Completing the square for H₉⁸⁺ as a centred square prism

Nucleus 1 (charge 1) is at (0,0,0); nuclei 2–5 (charge 1) are at height z = 0.96, 0.56 from the z axis, at azimuths 0°, 90°, 180° and 270°; nuclei 6–9 (charge 1) are at height z = −0.96, 0.56 from the z axis, at azimuths 0°, 90°, 180° and 270°. They are held fixed. An electron in ℝ³, at distances r₁, …, r₉ from them, has H = −½Δ − 1/r₁ − … − 1/r₉ in atomic units. We bound its ground energy E from below by an inequality that holds point by point.

Bounds are rounded outwards (lower ones down, upper ones up). Gaps, and the percentages of them closed, come from the printed numbers.

For any real vector field F, ‖∇ψ + Fψ‖² ≥ 0 shows that E is at least the infimum of W = V + ½div F − ½|F|², V being H's potential. With unit vectors uᵢ pointing away from the nuclei, div uᵢ = 2/rᵢ. So F = u₁ + u₂ + u₃ + u₄ + u₅ + u₆ + u₇ + u₈ + u₉ cancels V exactly, but reaches |F| = 9 far away and proves only E ≥ −40.5.

The point group D₄h makes the sites within {2–9} equivalent. The distances are
site | to 1 | to 2–9
1 | – | 1.11 (×8)
2 | 1.11 | 0.792 (×2), 1.12, 1.92, 2.08 (×2), 2.22

Keep those cusps but let F = Σ fᵢuᵢ weaken with tᵢ = rᵢ/(rᵢ + 1.2). Then V + ½div F = Σ [(fᵢ − Zᵢ)/rᵢ + ½uᵢ·∇fᵢ], Zᵢ being the charges. Tuning the coefficients, and then searching among round ones nearby, gives
f₁ = 1 − 0.5t₁ + 0.6t₁² + 1.5t₁(t₂+t₃+t₄+t₅+t₆+t₇+t₈+t₉),
f₂ = 1 − 2.2t₂ − 2.8t₂² + 0.9t₂t₁ + 0.1t₂(t₃+t₅) + 0.6t₂t₄ − t₂t₆ + 0.4t₂(t₇+t₉) + 1.3t₂t₈,
and the others by symmetry. Far away every t is 1, so Σ fᵢ = 13.1 + 8×(−1.2) = 3.5 and W = −6.125. At some nearer points, in floating point, with W from the two rounded columns before it:
point | all tᵢ | all fᵢ | V + ½div F | ½F² | W
midway 2–3 | 0.46 0.25 0.25 0.42 0.42 0.62 0.62 0.64 0.64 | 3.58 0.64 0.64 0.12 0.12 −0.51 −0.51 −0.85 −0.85 | −6.532 | 0.728 | −7.260
midway 1–2 | 0.32 0.32 0.40 0.45 0.40 0.55 0.57 0.58 0.57 | 2.72 0.43 0.17 −0.03 0.17 −0.33 −0.49 −0.64 −0.49 | −7.241 | 0.331 | −7.572
midway 2–4 | 0.44 0.32 0.32 0.32 0.32 0.63 0.63 0.63 0.63 | 3.41 0.44 0.44 0.44 0.44 −0.69 −0.69 −0.69 −0.69 | −7.173 | 0.298 | −7.471
midway 2–6 | 0.32 0.44 0.51 0.55 0.51 0.44 0.51 0.55 0.51 | 2.82 0.09 −0.21 −0.46 −0.21 0.09 −0.21 −0.46 −0.21 | −6.140 | 1.506 | −7.646
midway 2–7 | 0.25 0.46 0.46 0.52 0.52 0.46 0.46 0.52 0.52 | 2.38 −0.05 −0.05 −0.35 −0.35 −0.05 −0.05 −0.35 −0.35 | −6.485 | 1.185 | −7.670
At a nucleus W stays finite, but can depend on the direction of approach: −7.01 at 1 and −6.98 ± 0.56 at 2. The lowest value that a search finds is −7.697, at the distances 1.2, 0.16, 0.91, 1.3, 0.91, 2.0, 2.2, 2.3, 2.2 from the nuclei. Points prove nothing between them, so interval arithmetic covers space, up to symmetry, with about 60000 boxes, and proves W ≥ −7.7 in all of them and beyond. Hence E ≥ −7.7.

W is concave in the coefficients, so tuning them is a convex problem. The proved floors below come from unrounded coefficients, tuned with a penalty on their size and a margin far away to spare boxes; the last column is the optimum without those, on sample points and uncertified. If ten million boxes give no proof, the penalty is raised, and the table counts only the last try. Gaps are measured from the top of −7.4701 ≤ E ≤ −7.4683, which 18 Sturmian shells give in 3.2 s.
terms in fᵢ | coefficients | E ≥ | gap/(−E) | boxes | time | optimum
tᵢ | 2 | −9.68 | 30% | 2000 | 0.5 s | −9.65
up to tᵢ² | 4 | −8.97 | 20% | 40000 | 0.4 s | −8.93
up to tᵢ⁴ | 8 | −8.07 | 8.1% | 400000 | 1.2 s | −8.02
up to tᵢ², tᵢtⱼ | 11 | −7.63 | 2.2% | 400000 | 5.0 s | −7.61
up to tᵢ³, tᵢtⱼ | 13 | −7.59 | 1.6% | 1000000 | 16 s | −7.57
up to tᵢ⁴, tᵢtⱼ, tᵢ²tⱼ, tᵢtⱼ² | 29 | −7.527 | 0.79% | 3000000 | 66 s | −7.484

From the optimum −8.93, two more powers of tᵢ close 62% of the gap, and the products tᵢtⱼ instead close 90%. In the second row, 70% of the optimum's Lagrange multipliers sit within 0.06 of {2–9}, where W swings over −7.05 ± 1.87 with the direction. With the products that swing is ± 0.25. Leaving out one product and its symmetric partners lowers the optimum −7.61 to −7.64 for t₂t₃ (0.792 apart), but widens the fourth row's optimal gap by under a fifth for t₁t₂ (1.11 apart), t₂t₄ (1.12 apart), t₂t₆ (1.92 apart), t₂t₇ (2.08 apart) or t₂t₈ (2.22 apart).